Moment hierarchy for the spin-1/2 Heisenberg model on the dice lattice

Spins 1/2 sit on the infinite dice lattice (the dual of the tiling 3.6.3.6). Its 2D cell has three sites (A, B1, B2), and B1(1,0) is B1 shifted by (1,0) cells. Each cell's six bonds are equivalent, with J = 1: A–B1, A–B1(1,0), A–B1(0,1), A–B2, A–B2(−1,0), A–B2(0,−1).
H = Σ J Sᵢ·Sⱼ counts each bond once, with ħ = 1. Bound the ground-state energy per site, e.

Bounds and proved ranges are rounded outwards (lower ends down, upper ends up), and a tiny safety margin can shift even round values. Gaps and percentages come from the printed numbers.

Let c be the mean of ⟨S·S⟩ over the bonds. Then e = 2c. Squares give a first bound. Their four-spin terms cancel by S×S = iS, and an unbonded pair is given its extreme S·S.
Let S be A's spin, and L the sum over B1, B1(1,0), B1(0,1), B2, B2(−1,0), B2(0,−1). For U = −4S − 0.5 L + iS×L and V = 2 + S·L,
  0 ≤ U†·U + V² = 16 + 14S·L + L².
On average S·L = 6c and L² ≤ 12, so 84c ≥ −28.
Multiplying by 1/42 gives e ≥ −0.6667.

Any state bounds e from above. These repeat a unit along the given cell vectors, perhaps with commuting or disjoint gates on top, so that interval arithmetic can evaluate them on the infinite lattice.
optimized unit | repeated by | e ≤
three unentangled spins | (1,0) (0,1) | −0.5 + 10⁻⁶
three spins with 6 commuting gates exp(−iθSᶻSᶻ), one a bond, in local axes | (1,0) (0,1) | −0.6228
one 15-site cluster | (2,−3) (1,1) | −0.5973
one 12-site cluster joined by three 4-site gates | (2,0) (0,2) | −0.6355

The matrix ⟨P†Q⟩ over any list of operators is positive semidefinite in every state. A ground state averaged over symmetries keeps its energy, so entries can be equated under translations and 12 point operations, and many vanish or coincide by spin symmetries and time reversal. Optimizing over the remaining entries, or moments, is a semidefinite program, whose dual certificate is verified in interval arithmetic. Lists are centred on A and B1, with 1 included, and reach is the sum of an operator's sites' distances from the centre, in bonds. For example, with A, B1, B2 as sites 0 to 2, the matrix's real part, summed over components, includes
P \ Q | S₀ | S₁ | S₂ | iS₀×S₁ | iS₀×S₂
S₀ | 3/4 | c | c | −c | −c
S₁ | c | 3/4 | ⟨S₁·S₂⟩ | c | 0
S₂ | c | ⟨S₁·S₂⟩ | 3/4 | 0 | c
iS₀×S₁ | −c | c | 0 | 3/8 − (1/2)c | (1/2)⟨S₁·S₂⟩
iS₀×S₂ | −c | 0 | c | (1/2)⟨S₁·S₂⟩ | 3/8 − (1/2)c

rung | operators added (how many at each centre) | moments | e ≥ | relative gap to −0.6355 | seconds
1 | Sᵢ to reach 1 (7+4) | 5 | −1.5001 | 136% | <0.1
2 | Sᵢ to reach 6 (91+100) | 75 | −1.5001 | 136% | 0.2
3 | Sᵢ·Sⱼ on bonds to reach 9 (114+111) | 203 | −0.9534 | 50% | 0.6
4 | Sᵢ×Sⱼ on bonds to reach 7 (72+72) | 362 | −0.6875 | 8.2% | 2
5 | rank-2 SᵢSⱼ on bonds to reach 7 (72+72) | 362 | −0.6875 | 8.2% | 1
6 | products of spins two steps apart to reach 2 (63+45) | 805 | −0.6504 | 2.3% | 2
7 | three-spin products to reach 3 (108+72) | 1324 | −0.6459 | 1.6% | 5
8 | Sᵢ to reach 7 (133+121); Sᵢ·Sⱼ on bonds to reach 15 (288+288); Sᵢ×Sⱼ on bonds to reach 9 (114+111); rank-2 SᵢSⱼ on bonds to reach 15 (288+288); products of spins two steps apart to reach 6 (387+405); three-spin products to reach 5 (156+204) | 5725 | −0.6444 | 1.4% | 180
Rank 2 is the symmetric traceless part of the tensor product, and pairs two steps apart get all three products. Three-spin products live on connected triples, as Sᵢ(Sⱼ·Sₖ) and Sᵢ·(Sⱼ×Sₖ). The levels of a six-arm star require 6c ≥ −2, but rungs 1, 2, 3, 4 and 5 have −4.500, −4.500, −2.860, −2.063 and −2.063. Rung 6 has −1.951.

Starting from rung 7's −0.6459, each group of operators is either dropped or extended by one shell, and the extensions' gains were used to choose rung 8:
operators | e ≥ if dropped | next reach (how many) | moments | e ≥ if extended
Sᵢ | −0.6499 | 7 (133+121) | 1523 | −0.6459
Sᵢ·Sⱼ on bonds | −0.6459 | 11 (162+162) | 1456 | −0.6459
Sᵢ×Sⱼ on bonds | −0.6565 | 9 (114+111) | 1542 | −0.6458
rank-2 SᵢSⱼ on bonds | −0.6459 | 9 (114+111) | 1542 | −0.6459
products of spins two steps apart | −0.6473 | 4 (207+180) | 1868 | −0.6452
three-spin products | −0.6504 | 4 (132+84) | 1491 | −0.6458
Dropping Sᵢ×Sⱼ on bonds costs most, 0.0106 or 102% of that rung's gap. Of the extensions that were run, that of products of spins two steps apart gains most, 0.0007 or 6.7% of that rung's gap. Adding Sᵢ·Sⱼ on bonds gained 0.5467 at first, but none of that is lost by dropping them now.

Rung 8 raises the −0.6667 worked out above to −0.6444, with a separate certificate that isn't printed. So −0.6444 ≤ e ≤ −0.6355, which is 0.1355 to 0.1444 below the unentangled state's −0.5. Quantum Monte Carlo on 972 sites at temperature 1/40 gives an uncertified −0.6383 ± 0.0001, 69% of the way from the lower bound to the upper. Minimizing and maximizing a mean under rung 7 and e ≤ −0.6355 bounds it too.
symmetry-averaged mean | rung 8, uncertified | proved range
S·S on A–A(1,0) (2 steps) | 0.191 | 0.147 to 0.224
S·S on A–B1(1,1) (3 steps) | −0.191 | −0.247 to −0.129
S·S on A–B1(−1,0) (3 steps) | −0.185 | −0.236 to −0.119
S·S on A–A(1,1) (4 steps) | 0.160 | 0.064 to 0.236
S·S on A–A(2,0) (4 steps) | 0.157 | 0.046 to 0.240

At other values of the spin S, rung 7 and a state with commuting gates, its repeating unit and angles chosen afresh for each row, give these bounds, beside the rung's uncertified means, all divided by S²:
S | e/S² ≥ | e/S² ≤ | relative gap | c | S·S on A–A(1,0)
1 | −2.2836 | −2.2341 | 2.2% | −1.14 | 0.87
3/2 | −2.1858 | −2.1535 | 1.5% | −1.09 | 0.91
2 | −2.1380 | −2.1141 | 1.1% | −1.07 | 0.93
5/2 | −2.1097 | −2.0908 | 0.90% | −1.05 | 0.94
3 | −2.0910 | −2.0754 | 0.75% | −1.05 | 0.95